Rydberg blockade on an 18-site patch of the square lattice, at detuning Δ = 2

18 atoms sit on a square grid of spacing 1 (dots are empty):
  1  2  3  4  5  6  7
  .  8  9 10 11 12  .
  . 13 14 15 16 17  .
  .  .  . 18  .  .  .
A radius of 2.1 blockades 62 pairs. No such pair may be doubly excited. In units of half the Rabi frequency, H = −Σ σˣᵢ − Δk on the allowed configurations, where k counts excited atoms and Δ = 2. Bound the lowest energy E₀.

Bounds, including those on Hψ/ψ, ⟨k⟩ and the cliques' levels, are rounded outwards (lower ones down, upper ones up). Widths come from the printed bounds.

Keeping the blockade only inside the cliques {1}, {2,8,9,13}, {3,4,5}, {6,11,12,17}, {7}, {10,14,15,16,18} enlarges the space, which can only lower the energy. Each clique is then a superatom whose drive grows as √size, with lowest level −(2 + √(4 + 4×5))/2 > −3.45, −(2 + √(4 + 4×4))/2 > −3.237, −(2 + √(4 + 4×3))/2 = −3 and −(2 + √(4 + 4×1))/2 > −2.415, so E₀ ≥ −3.45 − 2×3.237 − 3 − 2×2.415 = −17.754.

Off-diagonal elements are ≤ 0, so E₀ ≥ min Hψ/ψ for any ψ > 0 (Barta). The N(k) configurations with k excitations leave at most F(k) atoms free to be excited. Take ψ = 1ᵏ. Then Hψ/ψ (last column) is lowest for an excited set that leaves the most free:
k | N | such a set | its free atoms | F | −k − 2k − F ≥
0 | 1 | {} | {1…18} | 18 | −18
1 | 18 | {1} | {4,5,6,7,9…18} | 14 | −17
2 | 91 | {1,7} | {4,9,10,11,13…18} | 10 | −16
3 | 153 | {1,13,18} | {4,5,6,7,11,12,17} | 7 | −16
4 | 82 | {1,4,7,13} | {16,17,18} | 3 | −15
5 | 17 | {1,4,7,13,17} | {18} | 1 | −16
6 | 1 | {1,4,7,13,17,18} | {} | 0 | −18
So this ψ gives E₀ ≥ −18.00. From above, ψ = 4.4ᵏ weights the rows by N×19.36ᵏ, mostly k = 4 (10.3%), k = 5 (41.4%) and k = 6 (47.2%). The unrounded weights give ⟨k⟩ ≥ 5.347, so E₀ ≤ −(2 + 2/4.4)⟨k⟩ ≤ −13.12.

Now let ψ be any function of k. Barta gives E₀ ≥ −15.79 if every ratio r(k) = ψ(k+1)/ψ(k) has F(k)r(k) ≤ 15.79 − 2k − k/r(k−1). Rounding each down:
  r(0) = 15.79/18 → 0.877
  r(1) = (15.79 − 2 − 1/0.877)/14 → 0.903
  r(2) = (15.79 − 4 − 2/0.903)/10 → 0.957
  r(3) = (15.79 − 6 − 3/0.957)/7 → 0.95
  r(4) = (15.79 − 8 − 4/0.95)/3 → 1.193
  r(5) = (15.79 − 10 − 5/1.193)/1 → 1.598
and finally 15.79 − 12 − 6/1.598 ≈ 0.035 ≥ 0. This is a tridiagonal eigenproblem with squared off-diagonals (k+1)F(k) = 18, 28, 30, 28, 15, 6. Rayleigh's upper bound replaces F(k) by its mean (k+1)N(k+1)/N(k), giving 18, 2²×91/18 ≈ 20.2, 3²×153/91 ≈ 15.1, 4²×82/153 ≈ 8.58, 5²×17/82 ≈ 5.18, 6²×1/17 ≈ 2.12.

Or each excited atom brings its own factor:
atoms | neighbours | factor | true occupation ≈
1, 7 | 1: {2,3,8} | 1.76 | 0.83
18 | 18: {10,14,15,16} | 1.77 | 0.83
13, 17 | 13: {2,8,9,14,15} | 1.76 | 0.83
2, 6 | 2: {1,3,4,8,9,13} | 0.4 | 0.0003
8, 12 | 8: {1,2,3,9,10,13,14} | 0.32 | 0.003
3, 5 | 3: {1,2,4,5,8,9,10,14} | 0.53 | 0.004
4 | 4: {2,3,5,6,9,10,11,15} | 1.65 | 0.81
14, 16 | 14: {3,8,9,10,13,15,16,18} | 0.4 | 0.004
9, 11 | 9: {2,3,4,8,10,11,13,14,15} | 0.53 | 0.004
15 | 15: {4,9,10,11,13,14,16,17,18} | 0.32 | <0.0001
10 | 10: {3,4,5,8,9,11,12,14,15,16,18} | 0.32 | 0.004
Of the 363 configurations, none is worse than the first of these three:
  {3,7,11,13,18} excited, none free: −10 − 2/0.53 − 2/1.76 − 1/1.77 ≥ −15.475
  none excited, all free: −4×1.76 − 4×0.4 − 4×0.53 − 1.65 − 4×0.32 − 1.77 ≥ −15.460
  {3,6,13,16} excited, none free: −8 − 1/0.53 − 2/0.4 − 1/1.76 ≥ −15.455
So E₀ ≥ −15.475, against −18.00 with one factor.

Barta's and Rayleigh's bounds, each optimized separately, with parameters counted after symmetry and widths relative to the 2.5683 that driving provably gains below −12:
  ψ(k), from the two tridiagonal eigenvalues (6 parameters): [−15.7840, −13.2131], 100%
  a factor per excited atom (11 parameters): [−15.4483, −14.5632], 34%
  × a function of k (16 parameters): [−14.7642, −14.5660], 7.7%
  × a factor per free atom (25 parameters, 0.2 s): [−14.6099, −14.5680], 1.6%
  × pair factors at distance 2 in the blockade graph (58 parameters, 0.2 s): [−14.5766, −14.5682], 0.33%
  eigenvector (all 363 configurations): [−14.5684, −14.5683]

Eigenvectors also give E₀ ≥ −13.3482 at Δ = 1.75 and −15.8372 at 2.25. By concavity in Δ, the ground state's ⟨k⟩ lies between 4(14.5683 − 13.3482) = 4.8804 and 4(15.8372 − 14.5683) = 5.0756.